Lower bounds from smaller clusters, for a biexciton with hole mass 1.5 and electron masses 2 and 1

Four point charges move in continuous three-dimensional space, with H = Σ pᵢ²/2mᵢ + Σᵢ<ⱼ qᵢqⱼ/rᵢⱼ and ħ = 1. Particles 1 to 4 have charges −1, +1, +1, −1 and masses 2, 1.5, 1.5, 1. E is the bottom of the spectrum, at zero total momentum, with identical particles symmetric in space. Labels such as 12 name groups of particles. Bound E by splitting H.

Bounds are rounded outwards (lower ones down, upper ones up), with the hydrogen molecules' inverse masses and each ν in the sums over pairs rounded down. Gaps, and percentages of them, come from the printed numbers.

If H is split into pieces, E is at least the sum of their ground energies. An attraction −g/r with kinetic energy νk²/2, where the momentum k is conjugate to the separation, has the ground energy −g²/(2ν). An isolated pair has ν = 1/mᵢ + 1/mⱼ:
attracting pairs | g | ν | energy alone
12, 13 | 1 | 7/6 | −3/7
24, 34 | 1 | 5/3 | −0.3

Drop the repulsions (14, 23) and divide each particle's kinetic energy equally among its attractions. Rounded down, the pairs get ν₁₂ = ν₁₃ = 7/12; ν₂₄ = ν₃₄ = 5/6, so E ≥ −½[2 × 1/(7/12) + 2 × 1/(5/6)] ≥ −2.9143. Better, particle 1 gives 0.5 to 12 and 0.5 to 13; 2 gives 0.69 to 12 and 0.31 to 24; 3 gives 0.69 to 13 and 0.31 to 34; 4 gives 0.5 to 24 and 0.5 to 34. Then ν₁₂ = ν₁₃ = 0.71; ν₂₄ = ν₃₄ = 0.7066, and E ≥ −½[2 × 1/0.71 + 2 × 1/0.7066] ≥ −2.8237.

At zero total momentum p₁ can be eliminated, and any combination Σcₙpₙ with cⱼ − cᵢ = 1 (and c₁ = 0) is conjugate to the separation of i and j. A semidefinite program picks
k₁₂ = p₂ + 0.325p₃ + 0.524p₄, ν₁₂ = 0.925
k₁₃ = 0.325p₂ + p₃ + 0.524p₄, ν₁₃ = 0.925
k₂₄ = −0.331p₂ + 0.139p₃ + 0.669p₄, ν₂₄ = 1.108
k₃₄ = 0.139p₂ − 0.331p₃ + 0.669p₄, ν₃₄ = 1.108
To three decimals, Σνk² is 1.166p₂² + 1.166p₃² + 1.5p₄² + 0.999p₂·p₃ + p₂·p₄ + p₃·p₄, and twice the kinetic energy is 1.167p₂² + 1.167p₃² + 1.5p₄² + p₂·p₃ + p₂·p₄ + p₃·p₄. Unrounded, the latter minus the former is positive semidefinite. So E ≥ −½[2 × 1/0.925 + 2 × 1/1.108] ≥ −1.9837.

A triple can also keep part of a repulsion. Each takes a positive part of the kinetic form, which fixes its three ν (rounded here, with their shares of the isolated values; the rest of each is spent in triples that lack that pair). Its energy is at least inf (hφ)/φ for its Hamiltonian h and any φ > 0 (Barta). Here log φ is a polynomial of 255 terms in compactified distances, and Bernstein expansions verify the infimum. With optimized shares:
123: potential −0.59/r₁₂ − 0.59/r₁₃ + 0.66/r₂₃, with ν₁₂ = 0.6354 (54%), ν₁₃ = 0.6354 (54%), ν₂₃ = 0.1346 (10%). Its pair 12 alone would have −0.2739, and the triple is above −0.27934.
124 (and likewise 134): potential −0.41/r₁₂ − 0.6/r₂₄ + 0.5/r₁₄, with ν₁₂ = 0.5094 (44%), ν₂₄ = 0.8726 (52%), ν₁₄ = 0.1318 (8.8%). Its pair 24 alone would have −0.2063, and the triple is above −0.20929.
234: potential −0.4/r₂₄ − 0.4/r₃₄ + 0.34/r₂₃, with ν₂₄ = 0.6963 (42%), ν₃₄ = 0.6963 (42%), ν₂₃ = 0.0374 (2.8%). Its pair 24 alone would have −0.1149, and the triple is above −0.14813.
So E ≥ −0.27934 − 2 × 0.20929 − 0.14813 ≥ −0.8461.

Alternatively, keep all six forces. At each distance R of its nuclei, a hydrogen molecule's electrons lie above the clamped curve W(R), which includes 1/R and is bounded below separately. Let −ε(s) be the resulting lower bound on the nuclear motion sk²/2 + W, so that ε(0) = 1.1746. Reversing all charges, let 2 and 3 play the molecule's electrons, with an inverse mass of at least a = 0.6666, and keep only the relative motion of 1 and 4, whose inverse masses, rounded down, add up to ν = 1.5. Scaling gives s = ν/a ≥ 2.2, and E ≥ −ε/a = −1.0118/0.6666 ≥ −1.5179. Better, give a share θ of the whole potential to this molecule, with a = 0.6566, and the rest to a second, of opposite charges, in which 1 and 4 play the electrons, with inverse mass b = 0.5. What is left lets the nuclei vibrate with s = (1.5 − 2b)/a ≥ 0.76 and (1.3332 − 2a)/b ≥ 0.04. So E ≥ −1.0118θ²/a − 1.1181(1 − θ)²/b, whose maximum, near θ = 0.592, is at least −0.9124. The value ε = 1.0118 isn't set by the well, but is all that is proved about W beyond R = 170.

From above, 200 correlated Gaussians give E ≤ −0.7523, in ball arithmetic. Relative to that energy:
pieces | E ≥ | gap | seconds
pairs, equal shares | −2.9143 | 287% | –
pairs, tuned shares | −2.8237 | 275% | –
pairs, mixed momenta | −1.9837 | 164% | 0.02
triples | −0.8461 | 12% | 69
one hydrogen molecule | −1.5179 | 102% | –
two hydrogen molecules | −0.9124 | 21% | –
Thus −0.8461 ≤ E ≤ −0.7523, from the row for triples. Triples close 92% of the gap that pairs leave.

The rest is uncertified. The triples' own trial energies add up to −0.8388, so up to about 7.8% of their gap comes from bounding them, and the rest from the splitting. With the repulsions dropped, the best triples would give about −1.93. In the Gaussian state the repulsion is 0.316 (14) and 0.326 (23), or 52% of the pairs' gap of 1.2314. Each triple's mean in that state exceeds its bound. The last column is the loss, relative to |E|, of the best splitting without that triple and its copies.
triple | mean | excess, over all copies | loss without it
123 | −0.25778 | 0.02156 | 27%
124 (×2) | −0.18393 | 0.05072 | 59%
234 | −0.12671 | 0.02142 | 15%

The relaxations' optimal ⟨1/r⟩, beside the Gaussian state's:
pairs | coupling | pairs' optimum | triples' optimum | Gaussians
12, 13 | −1 | 1.08 | 0.64 | 0.611
14 | +1 | dropped | 0.30 | 0.316
23 | +1 | dropped | 0.31 | 0.326
24, 34 | −1 | 0.903 | 0.50 | 0.462